Raising a lower bound with T1 and T2 operators, a few at a time: 5 electrons in 6 orbitals of the radical [N]=[SiH2] with its N–Si bond stretched to 1.90 Å

The radical H₂NSi (SMILES [N]=[SiH2]), with its N–Si bond stretched from 1.61 to 1.90 Å. It lies in the yz plane. Bond lengths in Å: Si–H4 1.46. We keep 5 electrons in 6 localized ROHF/6-31G* orbitals of the doublet, and freeze the other 18. Filled in the mean field: 1 = σ(Si–H4), 2 = πx(N–Si). Half filled: 3 = py(N). Empty: 4 = πx*(N–Si), 5 = σ*(N–Si), 6 = σ*(Si–H4).

Let a_p and b_p remove an up and a down electron from orbital p, and E_pq = a_p†a_q + b_p†b_q. Then H = Σ h_pq E_pq + ½ Σ (pq|rs) (E_pq E_rs − δ_qr E_ps) is defined by these rounded integrals, with h_pq = h_qp and (pq|rs) = (qp|rs) = (rs|pq). Any others are set to zero. That can drop small repulsion integrals. With that and the rounding, this H is only a model of the active space. Energies are in millihartree.
h11 = −1846, h22 = −1706, h33 = −1796, h44 = −1458, h55 = −1490, h66 = −1196, h13 = −17, h15 = 52, h16 = −7, h24 = −173, h35 = 11, h36 = 29, h56 = 137
(11|11) = 588, (11|22) = 223, (11|33) = 199, (11|44) = 291, (11|55) = 272, (11|66) = 499, (22|22) = 455, (22|33) = 479, (22|44) = 363, (22|55) = 418, (22|66) = 250, (33|33) = 642, (33|44) = 359, (33|55) = 465, (33|66) = 236, (44|44) = 361, (44|55) = 366, (44|66) = 300, (55|55) = 470, (55|66) = 295, (66|66) = 471
(14|14) = 19, (15|15) = 14, (16|16) = 115, (23|23) = 23, (24|24) = 118, (25|25) = 23, (26|26) = 6, (34|34) = 11, (35|35) = 23, (36|36) = 15, (45|45) = 25, (46|46) = 18, (56|56) = 20
(11|13) = −22, (11|15) = 17, (11|16) = −74, (11|24) = −54, (11|35) = −8, (11|36) = 26, (11|56) = −17, (22|13) = 12, (22|15) = −23, (22|16) = 30, (22|24) = 117, (22|36) = −35, (22|56) = −14, (33|13) = 17, (33|15) = −28, (33|16) = 24, (33|24) = 162, (33|36) = −64, (33|56) = −19, (44|15) = −12, (44|16) = 38, (44|24) = 27, (44|36) = −14, (44|56) = −6, (55|13) = 10, (55|15) = −23, (55|16) = 38, (55|24) = 74, (55|36) = −26, (55|56) = −13, (66|13) = −15, (66|15) = 8, (66|16) = −67, (66|24) = −40, (66|36) = 21, (66|56) = −10
(12|14) = −9, (12|46) = −8, (13|16) = 12, (13|24) = 6, (14|26) = −8, (14|45) = −8, (14|46) = 17, (15|16) = −12, (15|24) = −9, (15|56) = 11, (16|24) = −8, (16|36) = −8, (23|34) = 14, (24|36) = −32, (24|56) = −8, (26|46) = −8, (45|46) = −7

E₀ is the lowest energy of this finite-basis H for N↑ = 3 up and N↓ = 2 down electrons. Write u_p = a_p†a_p and d_p = b_p†b_p for the occupations. ⟨H⟩ is linear in the moments, the expectation values of normal-ordered products, which make up the reduced density matrices (RDMs). As H is real, we can take the state to be real, so that a product and its adjoint have the same moment. Minimizing ⟨H⟩ over all values of the moments that meet a chosen set of necessary conditions is a semidefinite program, and gives a lower bound (the variational 2-RDM method, or bootstrap).

The N-representability conditions that we impose are:
- Sum rules: ⟨(N↑ − 3)X⟩ = ⟨(N↓ − 2)X⟩ = 0, where X is 1, a_p†a_q or b_p†b_q.
- The square O†O has ⟨O†O⟩ ≥ 0 for every real combination O of the operators in a chosen basis, so that their moment matrix ⟨A†B⟩ is positive semidefinite. It has a block for each way of changing N↑ and N↓: a†a (with b†b and 1), a†b, b†a, aa, ba, bb, a†a†, a†b†, b†b†, a, b, a† and b†. Complete blocks give the P (pair), Q (hole pair) and G (particle–hole) conditions.

For a cubic operator O, the three-body terms cancel in the anticommutator {O†, O} = O†O + OO†, which we take as its square. So ⟨{O†, O}⟩ ≥ 0 is one more condition on the same moments (Erdahl). Cubic operators in the basis get blocks of their own, with entries ⟨{A†, B}⟩. The blocks are a†aa (with b†ba), b†bb (with a†ba), a†bb and b†aa, which if complete give the T2 condition, and aaa, baa, bba and bbb, which give T1.

This H is small enough to diagonalize, so we do that first. To make a trial state, we take the main kets of the exact lowest state, and optimize and round their amplitudes. This trial state, which we don't normalize, gives an upper bound. In its kets, pq creates the singlet pair a_p†b_q† + a_q†b_p†, pp creates a_p†b_p†, and a lone p creates a_p†.
ψ = 500|11 22 3⟩ − 152|11 44 3⟩ + 84|11 34 2⟩ − 44|22 66 3⟩ + 14|44 66 3⟩ + 13|11 24 6⟩ − 12|11 55 3⟩ − 12|12 46 3⟩ + 8|11 22 5⟩ + 8|11 44 6⟩ − 8|34 66 2⟩ + 7|22 33 6⟩ + 7|22 56 3⟩ − 6|22 44 3⟩ − 5|11 24 3⟩ − 5|16 24 3⟩ − 4|14 33 2⟩ + 4|15 24 3⟩ + 4|15 44 3⟩ − 4|22 55 3⟩ − 4|22 66 1⟩ − 3|11 44 5⟩ − 3|22 33 1⟩ + 3|33 44 1⟩ − 3|33 44 6⟩ − 3|44 56 3⟩ − 2|11 24 5⟩ + 2|13 22 6⟩ + 2|14 35 2⟩ − 2|23 46 1⟩ + 2|24 33 1⟩ + 2|33 46 2⟩ + 2|34 56 2⟩ + 2|44 55 3⟩ − |16 23 4⟩ − |23 45 1⟩ − |24 56 3⟩ + |24 66 3⟩ − |34 55 2⟩
Its energy is U ≈ −5685.784, and its correlation energy, counted from its first ket, is 54. The orbitals hold 1.98, 1.78, 1.00, 0.22, 0.00 and 0.02 electrons. By the gap we mean U minus the lower bound, and by a gain or loss a rise or fall of the lower bound. We also use E₀ to judge our progress and decide when to stop.

We start with every linear and quadratic operator in the basis. The bound is then −5690.40.

At each step we look for single operators or small groups that would rule out the current minimizer, and shortlist them, mainly by cheap estimates that use ψ. We try each candidate by solving again, and keep the one that raises the bound most per operator. Those that we show or work through are picked afterwards: the winner, and a sample that favours large gains and violations. Choices are made before rounding, and ties or very near ties are broken arbitrarily. Gains, losses and computed bounds follow from the rounded gaps, so a very small gain or loss shows as zero. Moments, matrix entries, weights and other diagnostics are each rounded from unrounded values, so they can disagree in the last digits, or show as zero when small. Numbers are computed in floating point unless they are called proved. Proved bounds are rounded outwards, and the windows between them come from the printed numbers, as do percentages. By the minimizer we mean the optimal moments, taken near their analytic centre if they aren't unique.

The dual solution is a certificate: it writes ⟨H⟩ as the bound plus nonnegative terms, such as weighted squares. A term's slack is its value in ψ, so the slacks add up to the gap and show where the bound, or ψ, falls short. In a tight certificate, an operator's square can therefore have a large weight only if the operator nearly annihilates ψ. A certificate's split into squares isn't unique, so squares that we quote in different places can come from different splits.

Step 1. The gap is 4.62. We try 29 candidates, and show 5.
Slack in each block or other part of the certificate, leaving out any that rounds to zero: a†a 2.37, a†b 0.56, b†a 0.15, aa 0.07, ba 0.67, bb 0.07, a†a† 0.04, a†b† 0.69.
Gains from some candidates: a2†b4b3 and a4†b3b2 → 0.19; b3†a4a2 → 0.12; b6a4a1 → 0.04; b3a6a3 → 0.13; b6b1a4 → 0.16.
A larger group can help where its members can't. So when progress is slow, we may also add many of a block's operators at once, and repeatedly drop those that the certificate needs least. Of the groups along the way that are small enough for one step (never over 14) and keep over 15% of the gain that the pruning starts with, we take the one that gains most per operator. Blocks that are hardly violated or lack fewer than four operators are left out. A dash means that the operators added gain too little to be worth pruning, or that pruning left no such group. In blocks a†aa, b†bb, a†bb, b†aa, baa and bba the pruning starts from only 64 of the missing operators.
block | lowest eigenvalue if complete | missing operators | gain from all | group left by pruning | its gain | per operator
a†aa | −0.013 | 306 | 4.41 | u1a2, u2a4, u4a2, b1†b3a2, b1†b2a3, b1†b3a3, b1†b4a3, d1a4, b1†b3a4, d2a2, b2†b4a4, d3a2 | 0.34 | 0.028
b†bb | −0.015 | 306 | 4.36 | u1b4, a2†b4a4, a3†b3a2, u3b4, a4†b2a2, u4b4, a6†b4a3, u6b4, d1b2, d2b4, d3b4, d4b2 | 0.48 | 0.040
a†bb | −0.0083 | 90 | 2.01 | a2†b4b3, a4†b3b2, a4†b4b3 | 0.28 | 0.093
b†aa | −0.0089 | 90 | 2.41 | b1†a3a2, b1†a6a2, b1†a6a4, b2†a2a1, b2†a6a1, b3†a6a1, b3†a4a2, b4†a3a1, b4†a4a1, b6†a6a2, b6†a6a3 | 0.61 | 0.055
aaa | −0.0034 | 20 | 0.59 | a3a2a1, a6a4a1, a5a4a2 | 0.20 | 0.067
baa | −0.0083 | 90 | 3.42 | b2a3a1, b6a4a1, b4a6a1, b1a3a2, b6a6a2, b3a6a3, b1a6a4 | 0.98 | 0.14
bba | −0.0078 | 90 | 2.76 | b4b1a1, b6b4a1, b2b1a2, b6b1a2, b4b2a2, b2b1a3, b4b3a3, b2b1a4, b4b1a4, b6b1a4, b2b1a6, b4b1a6, b3b2a6 | 0.95 | 0.073
We keep b6b1a4, which takes three electrons from σ(Si–H4), πx*(N–Si) and σ*(Si–H4).

Step 2. The gap is 4.46. We try 50 candidates, and show 7.
Terms with most slack, taking at most one from each block: the square of u1 + 0.9 d6 + 0.85 d1 − 1.07 + … with weight 143 has 0.9; the square of b1a6 + 0.8 b6a1 − 0.32 b6a6 − 0.15 b6a3 + … with weight 209 has 0.26.
Gains from some candidates: b1†b3a3 → 0.04; a1†b3a3 → 0.04; a5a3a2 and a6a5a4 → 0.16; b4a6a1, b6a6a2 and b1a6a4 → 0.16; b3a6a3 → 0.09; b2b1a1 → 0.09; b6b4a1 → 0.03.
We again add many operators at once and prune them. In blocks a†aa, b†bb, a†bb, b†aa, baa and bba the pruning starts from only 64 of the missing operators.
block | lowest eigenvalue if complete | missing operators | gain from all | group left by pruning | its gain | per operator
a†aa | −0.012 | 306 | 4.25 | u1a2, u2a4, u4a2, b1†b3a3, d1a4, d2a2, b2†b4a4, d3a2 | 0.13 | 0.016
b†bb | −0.013 | 306 | 4.20 | u1b4, u2b2, u2b4, a2†b1a4, a3†b3a2, a3†b1a6, a4†b1a2, a4†b2a2, a4†b4a2, u4b4, u6b4, d1b4, d2b4, d3b4 | 0.26 | 0.019
a†bb | −0.0066 | 90 | 1.85 | a1†b3b1, a1†b6b1, a1†b6b3, a2†b4b1, a2†b3b2, a2†b4b3, a3†b6b1, a4†b2b1, a4†b3b2, a4†b4b3, a4†b6b4, a5†b6b1, a6†b6b3 | 0.58 | 0.045
b†aa | −0.0079 | 90 | 2.25 | b2†a6a1, b3†a6a1, b3†a4a2, b4†a3a1, b4†a4a1, b6†a6a3 | 0.30 | 0.050
aaa | −0.0036 | 20 | 0.57 | a3a2a1, a6a4a1, a5a4a2 | 0.24 | 0.080
baa | −0.0076 | 90 | 3.26 | b2a3a1, b6a4a1, b4a6a1, b1a3a2, b6a6a2, b3a6a3, b1a6a4 | 0.82 | 0.12
bba | −0.0071 | 89 | 2.60 | b4b1a1, b6b4a1, b2b1a2, b6b1a2, b4b2a2, b6b3a2, b2b1a3, b4b3a3, b2b1a4, b4b1a4, b2b1a6, b4b1a6, b3b2a6 | 0.89 | 0.068
We keep b2a3a1, b6a4a1, b4a6a1, b1a3a2, b6a6a2, b3a6a3 and b1a6a4.

If a square averages to −v at the minimizer, forcing it up to zero should raise the bound by about kv²/2, where k is its stiffness. A new operator often gains more than that, since it allows other squares too. One extra solve gives the stiffness of every square: 1/k = gᵀ(∇²Φ)⁻¹g, where g is the gradient of that average with respect to the independent moments, and Φ = −μ Σ log det is the interior-point solver's barrier, summed over the blocks and scalar inequalities, at the central path's point with μ = gap/200.

Step 3. The gap is 3.64. We try 31 candidates, and show 9.
(a) The minimizer has ⟨u6d2⟩ = 0.004 (0.008 in ψ) and ⟨a1†b2†b1a4⟩ = 0.0020 (−0.0001 in ψ; coefficient −18 in ⟨H⟩, counting every term with this moment). For A = b2a6a1, B = b1a6a4 and C = b1a4a1,
⟨{A†, A}⟩ = 1 − ⟨u1⟩ − ⟨u6⟩ − ⟨d2⟩ + ⟨u1u6⟩ + ⟨u1d2⟩ + ⟨u6d2⟩ = 0.0007
⟨{A†, B}⟩ = ⟨a1†b2†b1a4⟩ = 0.0020, ⟨{B†, B}⟩ = 1 − ⟨u4⟩ − ⟨u6⟩ − ⟨d1⟩ + ⟨u4u6⟩ + ⟨u4d1⟩ + ⟨u6d1⟩ = 0.0017
⟨{A†, C}⟩ = ⟨a4†b1†b2a6⟩ = 0.011, ⟨{B†, C}⟩ = ⟨a1†a6⟩ − ⟨u4a1†a6⟩ − ⟨d1a1†a6⟩ = −0.004, ⟨{C†, C}⟩ = 1 − ⟨u1⟩ − ⟨u4⟩ − ⟨d1⟩ + ⟨u1u4⟩ + ⟨u1d1⟩ + ⟨u4d1⟩ = 0.11
So O = A − 0.7B − 0.1C has ⟨{O†, O}⟩ = −0.0029, against 0.0021 in ψ.
Adding b1a4a1 and b2a6a1 would give the enlarged matrix the lowest eigenvalue −0.0030, whose eigenvector's square has stiffness 15000, which suggests a gain of 0.07. They gain 0.15, and separately they gain 0.03 and 0.05.
(b) The minimizer has ⟨u1d4⟩ = 0.103 (0.108 in ψ) and ⟨u6⟩ = 0.0122 (0.0103 in ψ). For A = b4a6a1, B = b6a6a2, C = b2a3a1 and D = b1a2a1,
⟨{A†, A}⟩ = 1 − ⟨u1⟩ − ⟨u6⟩ − ⟨d4⟩ + ⟨u1u6⟩ + ⟨u1d4⟩ + ⟨u6d4⟩ = 0.00279
⟨{A†, B}⟩ = ⟨a1†b4†b6a2⟩ = 0.0101, ⟨{B†, B}⟩ = 1 − ⟨u2⟩ − ⟨u6⟩ − ⟨d6⟩ + ⟨u2u6⟩ + ⟨u2d6⟩ + ⟨u6d6⟩ = 0.083
⟨{A†, C}⟩ = ⟨a3†b2†b4a6⟩ = 0.0367, ⟨{B†, C}⟩ = 0, ⟨{C†, C}⟩ = 1 − ⟨u1⟩ − ⟨u3⟩ − ⟨d2⟩ + ⟨u1u3⟩ + ⟨u1d2⟩ + ⟨u3d2⟩ = 0.86
⟨{A†, D}⟩ = ⟨a2†b1†b4a6⟩ = 0.0333, ⟨{B†, D}⟩ = −⟨a1†b1†b6a6⟩ = 0.095, ⟨{C†, D}⟩ = ⟨a2†b1†b2a3⟩ = 0.00, ⟨{D†, D}⟩ = 1 − ⟨u1⟩ − ⟨u2⟩ − ⟨d1⟩ + ⟨u1u2⟩ + ⟨u1d1⟩ + ⟨u2d1⟩ = 0.91
So O = A − 0.1B − 0.04C − 0.03D has ⟨{O†, O}⟩ = −0.00057, against 0.0012 in ψ.
Adding b1a2a1 would give eigenvalue −0.00083 and stiffness 170000, so we expect 0.06. It gains 0.11.
Gains from other candidates: b6†a6a3 → 0.01; a6a3a1 → 0.04; b6a2a1 → 0.02; b1a4a1, b2a6a1 and b1a5a4 → 0.20; b3a4a1 → 0.08; b5a4a1 → 0.02; b2a6a1 → 0.05.
We keep b1a2a1, which takes three electrons from σ(Si–H4) and πx(N–Si).

Step 4. The gap is 3.53. We try 49 candidates, and show 5.
Gains from some candidates: a6a3a1 → 0.05; b1a4a1, b2a6a1, b1a6a2 and b3a6a2 → 0.36; b3a4a1 → 0.08; b4a4a2 → 0.07; b5a6a2 → 0.04.
We again add many operators at once and prune them. In blocks a†aa, b†bb, a†bb, b†aa, baa and bba the pruning starts from only 64 of the missing operators.
block | lowest eigenvalue if complete | missing operators | gain from all | group left by pruning | its gain | per operator
a†aa | −0.0086 | 306 | 3.32 | – | – | –
b†bb | −0.0088 | 306 | 3.27 | u2b4, a3†b3a2, u4b4, a6†b2a3, a6†b3a4, a6†b6a4, u6b4, d1b4 | 0.08 | 0.010
a†bb | −0.0053 | 90 | 1.29 | a1†b3b1, a1†b6b3, a2†b3b2, a2†b6b2, a2†b4b3, a3†b6b1, a4†b3b2, a4†b4b3, a4†b6b4, a5†b6b1, a6†b6b1, a6†b6b3 | 0.26 | 0.022
b†aa | −0.0054 | 90 | 1.61 | b1†a3a1, b1†a6a1, b1†a5a3, b2†a2a1, b3†a6a1, b3†a4a2, b3†a6a3, b4†a4a1, b4†a6a2, b4†a4a3, b6†a6a1, b6†a6a3 | 0.28 | 0.023
aaa | −0.0019 | 20 | 0.33 | a6a2a1, a4a3a1, a5a3a2, a5a4a2, a6a5a2, a6a5a4 | 0.17 | 0.028
baa | −0.0062 | 82 | 2.33 | b6a2a1, b1a4a1, b2a6a1, b1a6a2, b3a6a2 | 0.50 | 0.10
bba | −0.0063 | 89 | 1.78 | b4b1a1, b6b4a1, b2b1a2, b6b1a2, b4b2a2, b6b3a2, b6b5a2, b4b1a3, b4b3a3, b2b1a4, b4b1a4, b4b1a5, b2b1a6, b4b1a6 | 0.44 | 0.031
We keep b6a2a1, b1a4a1, b2a6a1, b1a6a2 and b3a6a2.

Step 5. The gap is 3.03. We try 29 candidates, and show 6.
Gains from some candidates: b6†a6a3 → 0.02; b3a4a1 → 0.09; b5a6a2 → 0.11; b6a6a4 → 0.02; b2a6a5 → 0.12; b2b1a2, b4b1a4 and b6b1a6 → 0.05.
We again add many operators at once and prune them. In blocks a†aa, b†bb, a†bb, b†aa, baa and bba the pruning starts from only 64 of the missing operators.
block | lowest eigenvalue if complete | missing operators | gain from all | group left by pruning | its gain | per operator
a†aa | −0.0081 | 306 | 2.82 | – | – | –
b†bb | −0.0088 | 306 | 2.77 | – | – | –
a†bb | −0.0041 | 90 | 0.97 | a2†b4b1, a2†b3b2, a2†b6b2, a2†b4b3, a3†b6b1, a3†b6b2, a4†b2b1, a4†b3b2, a4†b6b2, a4†b4b3, a4†b6b4, a5†b6b1, a6†b6b3, a6†b6b4 | 0.12 | 0.009
b†aa | −0.0049 | 90 | 1.28 | b1†a3a1, b1†a5a3, b2†a3a1, b3†a6a1, b3†a6a3, b4†a4a1, b4†a6a1, b4†a6a2, b4†a4a3, b4†a6a5, b6†a6a1, b6†a6a3 | 0.30 | 0.025
aaa | −0.0019 | 20 | 0.30 | a4a2a1, a6a2a1, a4a3a1, a4a3a2, a5a3a2, a5a4a2, a6a4a2, a6a5a2, a6a5a4 | 0.22 | 0.024
baa | −0.0055 | 77 | 1.83 | b4a4a2, b5a5a2, b5a6a2, b2a6a5 | 0.38 | 0.10
bba | −0.0049 | 89 | 1.35 | b6b4a1, b2b1a2, b2b1a3, b4b1a3, b3b2a3, b4b3a3, b2b1a4, b3b1a4, b4b1a4, b4b1a5, b2b1a6, b4b1a6, b3b2a6, b4b3a6 | 0.20 | 0.014
We keep b2a6a5, which takes three electrons from πx(N–Si), σ*(N–Si) and σ*(Si–H4).

Step 6. The gap is 2.912. We try 31 candidates, and show 11.
Terms with most slack: the square of a2†a4 + 0.99 b2†b4 − 0.98 d1 − 0.95 d6 + … with weight 64 has 0.40; the square of b1a6a4 + 0.88 b4a6a1 + 0.8 b6a4a1 − 0.37 b1a6a2 + … with weight 110 has 0.22.
(a) The minimizer has ⟨u1u4⟩ = 0.1012 (0.1045 in ψ) and ⟨u4⟩ = 0.1095 (0.1064 in ψ). For A = b6a4a1, B = b3a4a1 and C = b2a3a1,
⟨{A†, A}⟩ = 1 − ⟨u1⟩ − ⟨u4⟩ − ⟨d6⟩ + ⟨u1u4⟩ + ⟨u1d6⟩ + ⟨u4d6⟩ = 0.0006
⟨{A†, B}⟩ = −⟨b3†b6⟩ + ⟨u1b3†b6⟩ + ⟨u4b3†b6⟩ = −0.0025, ⟨{B†, B}⟩ = 1 − ⟨u1⟩ − ⟨u4⟩ − ⟨d3⟩ + ⟨u1u4⟩ + ⟨u1d3⟩ + ⟨u4d3⟩ = 0.0283
⟨{A†, C}⟩ = ⟨a3†b2†b6a4⟩ = −0.002, ⟨{B†, C}⟩ = ⟨a3†b2†b3a4⟩ = −0.151, ⟨{C†, C}⟩ = 1 − ⟨u1⟩ − ⟨u3⟩ − ⟨d2⟩ + ⟨u1u3⟩ + ⟨u1d2⟩ + ⟨u3d2⟩ = 0.86
So O = A + 0.8B + 0.14C has ⟨{O†, O}⟩ = −0.0028, against 0.0036 in ψ.
Adding b3a4a1 would give eigenvalue −0.0029 and stiffness 13000, so we expect 0.055. It gains 0.099.
(b) The minimizer has ⟨u4⟩ = 0.1095 (0.1064 in ψ) and ⟨u5⟩ = 0.0043 (0.0013 in ψ). For A = a5a4a2,
⟨{A†, A}⟩ = 1 − ⟨u2⟩ − ⟨u4⟩ − ⟨u5⟩ + ⟨u2u4⟩ + ⟨u2u5⟩ + ⟨u4u5⟩ = −0.0009
So O = A has ⟨{O†, O}⟩ = −0.00090, against 0.00037 in ψ.
Adding a5a4a2 would give eigenvalue −0.00090 and stiffness 33000, so we expect 0.013. It gains 0.033.
(c) The minimizer has ⟨a2†a4⟩ = 0.0353 (0.0386 in ψ; coefficient −346 in ⟨H⟩) and ⟨u2d6⟩ = 0.0054 (0.0080 in ψ). For A = b6a2a1, B = b6a4a1 and C = b6a5a2,
⟨{A†, A}⟩ = 1 − ⟨u1⟩ − ⟨u2⟩ − ⟨d6⟩ + ⟨u1u2⟩ + ⟨u1d6⟩ + ⟨u2d6⟩ = 0.0002
⟨{A†, B}⟩ = −⟨a2†a4⟩ + ⟨u1a2†a4⟩ + ⟨d6a2†a4⟩ = 0.00015, ⟨{B†, B}⟩ = 1 − ⟨u1⟩ − ⟨u4⟩ − ⟨d6⟩ + ⟨u1u4⟩ + ⟨u1d6⟩ + ⟨u4d6⟩ = 0.0006
⟨{A†, C}⟩ = ⟨a1†a5⟩ − ⟨u2a1†a5⟩ − ⟨d6a1†a5⟩ = −0.0062, ⟨{B†, C}⟩ = ⟨a1†a4†a5a2⟩ = 0.0055, ⟨{C†, C}⟩ = 1 − ⟨u2⟩ − ⟨u5⟩ − ⟨d6⟩ + ⟨u2u5⟩ + ⟨u2d6⟩ + ⟨u5d6⟩ = 0.08
So O = A − 0.7B + 0.1C has ⟨{O†, O}⟩ = −0.00093, against 0.0010 in ψ.
Adding b6a5a2 would give eigenvalue −0.00094 and stiffness 80000, so we expect 0.035. It gains 0.098.
Gains from other candidates: b3†a6a3, b4†a6a2 and b6†a6a3 → 0.052; a6a3a1 → 0.033; b4a4a2 → 0.034; b5a4a2 → 0.044; b5a6a2 → 0.110; b1a6a3 → 0.014; b4a6a3 → 0.019; b2b1a2, b4b1a4 and b6b1a6 → 0.068.
We keep b5a6a2, which takes three electrons from πx(N–Si), σ*(N–Si) and σ*(Si–H4).

Step 7. The gap is 2.802. We try 30 candidates, and show 11.
(a) The minimizer has ⟨u3u6⟩ = 0.0051 (0.0086 in ψ). For A = a6a3a1 and B = a5a3a1,
⟨{A†, A}⟩ = 1 − ⟨u1⟩ − ⟨u3⟩ − ⟨u6⟩ + ⟨u1u3⟩ + ⟨u1u6⟩ + ⟨u3u6⟩ = −0.0008
⟨{A†, B}⟩ = −⟨a5†a6⟩ + ⟨u1a5†a6⟩ + ⟨u3a5†a6⟩ = 0.0014, ⟨{B†, B}⟩ = 1 − ⟨u1⟩ − ⟨u3⟩ − ⟨u5⟩ + ⟨u1u3⟩ + ⟨u1u5⟩ + ⟨u3u5⟩ = 0.003
So O = A − 0.3B has ⟨{O†, O}⟩ = −0.0014, against 0.00042 in ψ.
Adding a5a3a1 and a6a3a1 would give eigenvalue −0.0013 and stiffness 43000, so we expect 0.036. They gain 0.081, and separately they gain 0.000 and 0.029.
(b) The minimizer has ⟨u4⟩ = 0.1098 (0.1064 in ψ) and ⟨u2d4⟩ = 0.0264 (0.0288 in ψ). For A = b4a4a2 and B = b1a2a1,
⟨{A†, A}⟩ = 1 − ⟨u2⟩ − ⟨u4⟩ − ⟨d4⟩ + ⟨u2u4⟩ + ⟨u2d4⟩ + ⟨u4d4⟩ = −0.0002
⟨{A†, B}⟩ = −⟨a1†b1†b4a4⟩ = 0.022, ⟨{B†, B}⟩ = 1 − ⟨u1⟩ − ⟨u2⟩ − ⟨d1⟩ + ⟨u1u2⟩ + ⟨u1d1⟩ + ⟨u2d1⟩ = 0.92
So O = A − 0.02B has ⟨{O†, O}⟩ = −0.00071, against 0.00057 in ψ.
Adding b4a4a2 would give eigenvalue −0.0011 and stiffness 29000, so we expect 0.018. It gains 0.039.
(c) The minimizer has ⟨a2†a4⟩ = 0.034 (0.039 in ψ; coefficient −346 in ⟨H⟩) and ⟨u2d6⟩ = 0.0053 (0.0080 in ψ). For A = b6a2a1, B = b6a4a1 and C = b6a5a2,
⟨{A†, A}⟩ = 1 − ⟨u1⟩ − ⟨u2⟩ − ⟨d6⟩ + ⟨u1u2⟩ + ⟨u1d6⟩ + ⟨u2d6⟩ = 0.0002
⟨{A†, B}⟩ = −⟨a2†a4⟩ + ⟨u1a2†a4⟩ + ⟨d6a2†a4⟩ = 0.00012, ⟨{B†, B}⟩ = 1 − ⟨u1⟩ − ⟨u4⟩ − ⟨d6⟩ + ⟨u1u4⟩ + ⟨u1d6⟩ + ⟨u4d6⟩ = 0.0005
⟨{A†, C}⟩ = ⟨a1†a5⟩ − ⟨u2a1†a5⟩ − ⟨d6a1†a5⟩ = −0.0063, ⟨{B†, C}⟩ = ⟨a1†a4†a5a2⟩ = 0.0059, ⟨{C†, C}⟩ = 1 − ⟨u2⟩ − ⟨u5⟩ − ⟨d6⟩ + ⟨u2u5⟩ + ⟨u2d6⟩ + ⟨u5d6⟩ = 0.08
So O = A − 0.7B + 0.1C has ⟨{O†, O}⟩ = −0.0010, against 0.0010 in ψ.
Adding b6a5a2 would give eigenvalue −0.0010 and stiffness 82000, so we expect 0.041. It gains 0.114.
Gains from other candidates: b3†b1a6 → 0.005; b3†a6a3, b4†a6a2 and b6†a6a3 → 0.055; a5a4a2 and a6a4a2 → 0.081; b3a4a1 → 0.106; b4a5a1 → 0.041; b5a4a2 → 0.047; b3a6a5 → 0.010; b2b1a2, b4b1a4 and b6b1a6 → 0.065.
We keep b6a5a2, which takes three electrons from πx(N–Si), σ*(N–Si) and σ*(Si–H4).

Step 8. The gap is 2.688. We try 30 candidates, and show 10.
(a) The minimizer has ⟨u4⟩ = 0.110 (0.106 in ψ) and ⟨u1u4⟩ = 0.1016 (0.1045 in ψ). For A = b6a4a1, B = b5a4a1, C = b6a6a2 and D = b1a2a1,
⟨{A†, A}⟩ = 1 − ⟨u1⟩ − ⟨u4⟩ − ⟨d6⟩ + ⟨u1u4⟩ + ⟨u1d6⟩ + ⟨u4d6⟩ = 0.00065
⟨{A†, B}⟩ = −⟨b5†b6⟩ + ⟨u1b5†b6⟩ + ⟨u4b5†b6⟩ = 0.00105, ⟨{B†, B}⟩ = 1 − ⟨u1⟩ − ⟨u4⟩ − ⟨d5⟩ + ⟨u1u4⟩ + ⟨u1d5⟩ + ⟨u4d5⟩ = 0.0028
⟨{A†, C}⟩ = ⟨a1†a4†a6a2⟩ = 0.0055, ⟨{B†, C}⟩ = 0, ⟨{C†, C}⟩ = 1 − ⟨u2⟩ − ⟨u6⟩ − ⟨d6⟩ + ⟨u2u6⟩ + ⟨u2d6⟩ + ⟨u6d6⟩ = 0.081
⟨{A†, D}⟩ = ⟨a2†b1†b6a4⟩ = 0.0171, ⟨{B†, D}⟩ = ⟨a2†b1†b5a4⟩ = 0.003, ⟨{C†, D}⟩ = −⟨a1†b1†b6a6⟩ = 0.09, ⟨{D†, D}⟩ = 1 − ⟨u1⟩ − ⟨u2⟩ − ⟨d1⟩ + ⟨u1u2⟩ + ⟨u1d1⟩ + ⟨u2d1⟩ = 0.92
So O = A − 0.3B − 0.05C − 0.01D has ⟨{O†, O}⟩ = −0.00022, against 0.00046 in ψ.
Adding b5a4a1 would give eigenvalue −0.00040 and stiffness 56000, so we expect 0.004. It gains 0.018.
(b) The minimizer has ⟨d1d4⟩ = 0.099 (0.107 in ψ) and ⟨u4d1⟩ = 0.101 (0.105 in ψ). For A = b4b1a4, B = b6b1a6 and C = b2b1a2,
⟨{A†, A}⟩ = 1 − ⟨u4⟩ − ⟨d1⟩ − ⟨d4⟩ + ⟨u4d1⟩ + ⟨u4d4⟩ + ⟨d1d4⟩ = 0.0775
⟨{A†, B}⟩ = ⟨a4†b4†b6a6⟩ = 0.0027, ⟨{B†, B}⟩ = 1 − ⟨u6⟩ − ⟨d1⟩ − ⟨d6⟩ + ⟨u6d1⟩ + ⟨u6d6⟩ + ⟨d1d6⟩ = 0.001
⟨{A†, C}⟩ = ⟨a2†b2†b4a4⟩ = −0.2611, ⟨{B†, C}⟩ = ⟨a2†b2†b6a6⟩ = −0.002, ⟨{C†, C}⟩ = 1 − ⟨u2⟩ − ⟨d1⟩ − ⟨d2⟩ + ⟨u2d1⟩ + ⟨u2d2⟩ + ⟨d1d2⟩ = 0.863
So O = A − 0.6B + 0.3C has ⟨{O†, O}⟩ = −0.0037, against 0.0055 in ψ.
Adding b2b1a2, b4b1a4 and b6b1a6 would give eigenvalue −0.0023 and stiffness 17000, so we expect 0.045. They gain 0.058, though none of them helps alone.
Gains from other candidates: b2†a3a1 and b4†a6a1 → 0.040; a4a2a1, a5a4a2 and a6a4a2 → 0.097; b3a4a1 → 0.099; b6a3a2 → 0.038; b2a4a2 → 0.018; b1a4a3 → 0.026; b6a6a4 → 0.028; b3a6a5 → 0.009.
We keep b3a4a1, which takes three electrons from σ(Si–H4), py(N) and πx*(N–Si). The new certificate has b3a4a1 in the square of b6a4a1 − 0.8 b4a6a1 + 0.55 b2a6a1 − 0.45 b6a2a1 + 0.28 b3a4a1 + …, with weight 69, and its cross terms with b3a4a1 supply −17 of the coefficient −64 of ⟨a2†b6†b3a4⟩ in ⟨H⟩.

Step 9. The gap is 2.589. We try 30 candidates, and show 11.
Slack by part: a†a 0.91, a†b 0.26, b†a 0.08, aa 0.04, ba 0.55, bb 0.07, a†a† 0.07, a†b† 0.19, baa 0.42.
(a) The minimizer has ⟨u6d4⟩ = 0.006 (0.002 in ψ) and ⟨d4⟩ = 0.1073 (0.1095 in ψ). For A = b4†a6a1 and B = b2†a3a1,
⟨{A†, A}⟩ = ⟨d4⟩ + ⟨u1u6⟩ − ⟨u1d4⟩ − ⟨u6d4⟩ = 0.0001
⟨{A†, B}⟩ = −⟨a3†b4†b2a6⟩ = 0.0117, ⟨{B†, B}⟩ = ⟨d2⟩ + ⟨u1u3⟩ − ⟨u1d2⟩ − ⟨u3d2⟩ = 0.10
So O = A − 0.1B has ⟨{O†, O}⟩ = −0.0012, against 0.00066 in ψ.
Adding b2†a3a1 and b4†a6a1 would give eigenvalue −0.0012 and stiffness 40000, so we expect 0.029. They gain 0.038, though neither helps alone.
(b) The minimizer has ⟨u4⟩ = 0.110 (0.106 in ψ) and ⟨u1u4⟩ = 0.1015 (0.1045 in ψ). For A = b6a4a1, B = b2a6a1, C = b3a2a1 and D = b1a2a1,
⟨{A†, A}⟩ = 1 − ⟨u1⟩ − ⟨u4⟩ − ⟨d6⟩ + ⟨u1u4⟩ + ⟨u1d6⟩ + ⟨u4d6⟩ = 0.00082
⟨{A†, B}⟩ = ⟨a4†b6†b2a6⟩ = 0.00002, ⟨{B†, B}⟩ = 1 − ⟨u1⟩ − ⟨u6⟩ − ⟨d2⟩ + ⟨u1u6⟩ + ⟨u1d2⟩ + ⟨u6d2⟩ = 0.00156
⟨{A†, C}⟩ = ⟨a2†b3†b6a4⟩ = 0.00344, ⟨{B†, C}⟩ = ⟨a2†b3†b2a6⟩ = 0.00486, ⟨{C†, C}⟩ = 1 − ⟨u1⟩ − ⟨u2⟩ − ⟨d3⟩ + ⟨u1u2⟩ + ⟨u1d3⟩ + ⟨u2d3⟩ = 0.0334
⟨{A†, D}⟩ = ⟨a2†b1†b6a4⟩ = 0.0174, ⟨{B†, D}⟩ = ⟨a2†b1†b2a6⟩ = 0.0053, ⟨{C†, D}⟩ = −⟨b1†b3⟩ + ⟨u1b1†b3⟩ + ⟨u2b1†b3⟩ = 0.004, ⟨{D†, D}⟩ = 1 − ⟨u1⟩ − ⟨u2⟩ − ⟨d1⟩ + ⟨u1u2⟩ + ⟨u1d1⟩ + ⟨u2d1⟩ = 0.92
So O = A + 0.6B − 0.2C − 0.02D has ⟨{O†, O}⟩ = −0.00022, against 0.0012 in ψ.
Adding b3a2a1 would give eigenvalue −0.0010 and stiffness 58000, so we expect 0.029. It gains 0.096.
(c) The minimizer has ⟨u4⟩ = 0.110 (0.106 in ψ) and ⟨u5⟩ = 0.0039 (0.0013 in ψ). For A = a5a4a2,
⟨{A†, A}⟩ = 1 − ⟨u2⟩ − ⟨u4⟩ − ⟨u5⟩ + ⟨u2u4⟩ + ⟨u2u5⟩ + ⟨u4u5⟩ = −0.0010
So O = A has ⟨{O†, O}⟩ = −0.0010, against 0.00037 in ψ.
Adding a5a4a2 would give eigenvalue −0.0010 and stiffness 39000, so we expect 0.020. It gains 0.043.
Gains from other candidates: b2†a3a1, b2†a6a1 and b4†a6a1 → 0.052; b4a3a2 → 0.005; b4a4a2 → 0.037; b1a4a3 → 0.033; b3a5a3 → 0.013; b4a6a3 → 0.009; b6a6a4 → 0.031; b3a6a5 → 0.011.
We keep b3a2a1, which takes three electrons from σ(Si–H4), πx(N–Si) and py(N).

Step 10. The gap is 2.493. We try 48 candidates, and show 6.
Gains from some candidates: b2†a3a1, b2†a6a1 and b4†a6a1 → 0.054; b2†a3a1 and b4†a6a1 → 0.046; a5a4a2 → 0.031; b4a4a2 → 0.032; b1a4a3 → 0.027; b3a4a3 → 0.036.
We again add many operators at once and prune them. In blocks a†aa, b†bb, a†bb, b†aa, baa and bba the pruning starts from only 64 of the missing operators.
block | lowest eigenvalue if complete | missing operators | gain from all | group left by pruning | its gain | per operator
a†aa | −0.0077 | 306 | 2.279 | u2a4, u3a2, a3†a6a2, u3a4, d1a2, b1†b2a2, b1†b4a2, d1a4, b1†b4a4, b2†b4a4, b3†b4a3, b4†b2a2, d4a2, d4a4 | 0.061 | 0.0044
b†bb | −0.0078 | 306 | 2.229 | u2b2, u2b4, a2†b4a4, a3†b3a2, u3b2, u3b4, a3†b3a4, a4†b2a2, u4b4, a6†b2a3, a6†b4a3, u6b2, d1b2, d1b4 | 0.114 | 0.0081
a†bb | −0.0030 | 90 | 0.655 | a1†b6b2, a2†b4b1, a2†b4b3, a3†b6b2, a4†b2b1, a4†b3b2, a4†b4b3, a4†b6b4, a5†b6b1, a5†b6b2, a6†b4b1, a6†b6b2, a6†b6b3, a6†b6b4 | 0.115 | 0.0082
b†aa | −0.0034 | 90 | 0.958 | b1†a6a4, b2†a3a1, b2†a5a1, b4†a6a1, b4†a6a5 | 0.148 | 0.030
aaa | −0.0013 | 20 | 0.205 | a6a3a1, a6a5a2, a5a4a3 | 0.053 | 0.018
baa | −0.0047 | 72 | 1.294 | b1a6a1, b4a3a2, b4a4a2, b5a5a2, b1a4a3, b2a4a3, b4a4a3, b4a6a4 | 0.263 | 0.033
bba | −0.0039 | 89 | 0.990 | b6b1a1, b2b1a2, b4b1a2, b4b1a3, b3b2a3, b4b3a3, b2b1a4, b4b1a4, b6b1a5, b2b1a6, b6b1a6, b4b3a6 | 0.180 | 0.015
We keep b3a4a3, which takes three electrons from py(N) and πx*(N–Si).

In tables, O combines the new operators, and perhaps some already in the basis, so that its square has a negative average at the minimizer.

Steps 11 to 21, showing only what we keep:
step | gap | add | O | ⟨{O†, O}⟩ | in ψ | gain
11 | 2.457 | b4a3a1, b6a3a2 | b2a6a1 − 0.9 b6a4a1 − 0.6 b6a3a2 + 0.5 b3a2a1 + 0.5 b4a3a1 − 0.4 b3a4a1 | −0.0033 | 0.0052 | 0.082
12 | 2.375 | b5a4a1 | b6a4a1 − 0.5 b5a4a1 + 0.4 b3a4a1 − 0.1 b6a6a2 + 0.06 b2a3a1 − 0.06 b1a4a1 | −0.00055 | 0.0019 | 0.036
13 | 2.339 | b1a4a3 | b1a6a4 + 0.7 b1a6a2 − 0.2 b1a4a3 − 0.04 b1a3a2 | −0.0013 | 0.0014 | 0.035
14 | 2.304 | b4a4a2 | b4a4a2 − 0.02 b1a2a1 | −0.00065 | 0.00057 | 0.038
15 | 2.266 | b5a5a2 | b4a4a2 − 0.1 b5a5a2 | −0.00068 | 0.00016 | 0.099
16 | 2.167 | b1a5a4 | b1a6a4 + 0.6 b1a6a2 − 0.6 b1a5a4 − 0.2 b1a4a3 − 0.04 b1a3a2 − 0.02 b1a2a1 | −0.0010 | 0.0024 | 0.045
17 | 2.122 | b5a2a1 | b6a2a1 − 0.3 b5a2a1 − 0.2 b6a3a2 − 0.05 b1a4a1 + 0.05 b6a5a2 | −0.00035 | 0.00078 | 0.034
18 | 2.088 | b4a5a1 | b6a4a1 − 0.2 b5a4a1 − 0.2 b4a5a1 − 0.05 b6a6a2 + 0.04 b3a4a1 − 0.01 b1a2a1 | −0.000076 | 0.00053 | 0.033
19 | 2.055 | b1a5a2 | b1a6a2 − 0.4 b1a5a2 − 0.14 b1a4a3 + 0.06 b3a6a2 − 0.05 b5a6a2 | −0.00032 | 0.00086 | 0.036
20 | 2.019 | b6a6a4 | b2a6a1 − 0.5 b6a4a1 − 0.4 b3a4a1 − 0.2 b3a2a1 − 0.08 b2a3a1 − 0.03 b6a6a4 | −0.00026 | 0.0014 | 0.031
21 | 1.988 | b2a6a3, b3a6a4 | b2a6a3 + 0.17 b3a6a4 + 0.1 b3a6a2 − 0.1 b1a4a3 | −0.0014 | 0.0065 | 0.062

At step 3 we also tried adding many operators at once and pruning them, but got no better small group. With 33 operators added, the bound is −5687.710 and the gap is 1.926. We stop here to keep the program small.

To judge what completing one block would gain, we can add up kv²/2 over the negative eigenvectors that it would have at the last minimizer:
block | lowest eigenvalue | Σ kv²/2 | gain
a†aa | −0.0058 | 2.9 | 1.717
b†bb | −0.0067 | 2.9 | 1.667
a†bb | −0.0028 | 0.26 | 0.471
b†aa | −0.0024 | 0.38 | 0.623
aaa | −0.0012 | 0.070 | 0.116
baa | −0.0037 | 0.34 | 0.727
bba | −0.0039 | 0.36 | 0.663
bbb | 0.0001 | 0 | 0.000
Completing every cubic block would leave a gap of 0.140.

To see which of the first 18 choices still matter, we take each out of the final basis in turn:
operators | gain when added | loss if removed now
b6b1a4 | 0.16 | 0.000
b2a3a1, b6a4a1, b4a6a1, b1a3a2, b6a6a2, b3a6a3, b1a6a4 | 0.82 | 2.22
b1a2a1 | 0.11 | 0.164
b6a2a1, b1a4a1, b2a6a1, b1a6a2, b3a6a2 | 0.50 | 0.734
b2a6a5 | 0.12 | 0.057
b5a6a2 | 0.110 | 0.142
b6a5a2 | 0.114 | 0.073
b3a4a1 | 0.099 | 0.113
b3a2a1 | 0.096 | 0.060
b3a4a3 | 0.036 | 0.039
b4a3a1, b6a3a2 | 0.082 | 0.088
b5a4a1 | 0.036 | 0.034
b1a4a3 | 0.035 | 0.091
b4a4a2 | 0.038 | 0.187
b5a5a2 | 0.099 | 0.118
b1a5a4 | 0.045 | 0.060
b5a2a1 | 0.034 | 0.036
b4a5a1 | 0.033 | 0.057

Call an orbital full if it holds over 1.5 electrons in ψ, empty if under 0.5, and otherwise half-full. This is what the bound loses when a whole class of operators is taken out of the basis, leaving aside the constant and any linear operators:
takes electrons from | puts them into | operators | loss
full, full, full | – | 1 | 0.164
full, full, half-full | – | 3 | 0.645
empty, full, full | – | 6 | 0.676
empty, full, half-full | – | 6 | 0.606
empty, empty, full | – | 13 | 2.49
empty, half-full, half-full | – | 2 | 0.047
empty, empty, half-full | – | 1 | 0.042
empty, empty, empty | – | 1 | 0.034

The sum-of-squares certificate for the conditions that we chose, rounded to rational numbers and verified in exact arithmetic, proves E₀ ≥ −5687.710. These are some of its main squares:
weight | operator | slack
117 | b4a4 − 0.49 b2a4 + 0.36 b5a5 + 0.28 b2a2 + … | 0.03
111 | a2†a4 + 0.74 b2†b4 + 0.65 u3 + 0.61 d3 + … | 0.26
243 | b4a6a1 + 0.3 b6a4a1 − 0.3 b2a6a1 − 0.11 b6a6a2 + … | 0.13
231 | b1a6a4 − 0.3 b1a6a2 − 0.26 b6a2a1 − 0.14 b1a5a4 + … | 0.07
209 | b6a4a1 − 0.32 b6a2a1 − 0.18 b1a6a2 + 0.13 b3a4a1 + … | 0.06
47 | b2a6a1 − 0.26 b6a3a2 + 0.22 b2a6a3 + 0.2 b4a3a1 + … | 0.07
To see why b4a6a1 and b6a6a2 go together, note that (b4a6a1)†|12 46 3⟩ = (b6a6a2)†|11 44 3⟩. These kets have amplitudes −12 and −152 in ψ, so they cancel in the adjoint of b4a6a1 − 0.079 b6a6a2. Its square averages to 0.0014 in ψ, against 0.0020 for b4a6a1 alone.
Since b6a4a1 takes an electron from the nearly empty σ*(Si–H4), and its adjoint puts an electron into the nearly full σ(Si–H4), both nearly annihilate ψ, and its square averages to only 0.0008 there.
Since b2a6a1 takes an electron from the nearly empty σ*(Si–H4), and its adjoint puts an electron into the nearly full σ(Si–H4), both nearly annihilate ψ, and its square averages to only 0.0018 there.

With the trial state, we have proved −5687.710 ≤ E₀ ≤ −5685.783, a window of 1.927, or 3.6% of ψ's correlation energy. Our earlier diagonalization gave E₀ ≈ −5685.879, so the lower bound is off by 1.831 and the upper by 0.096.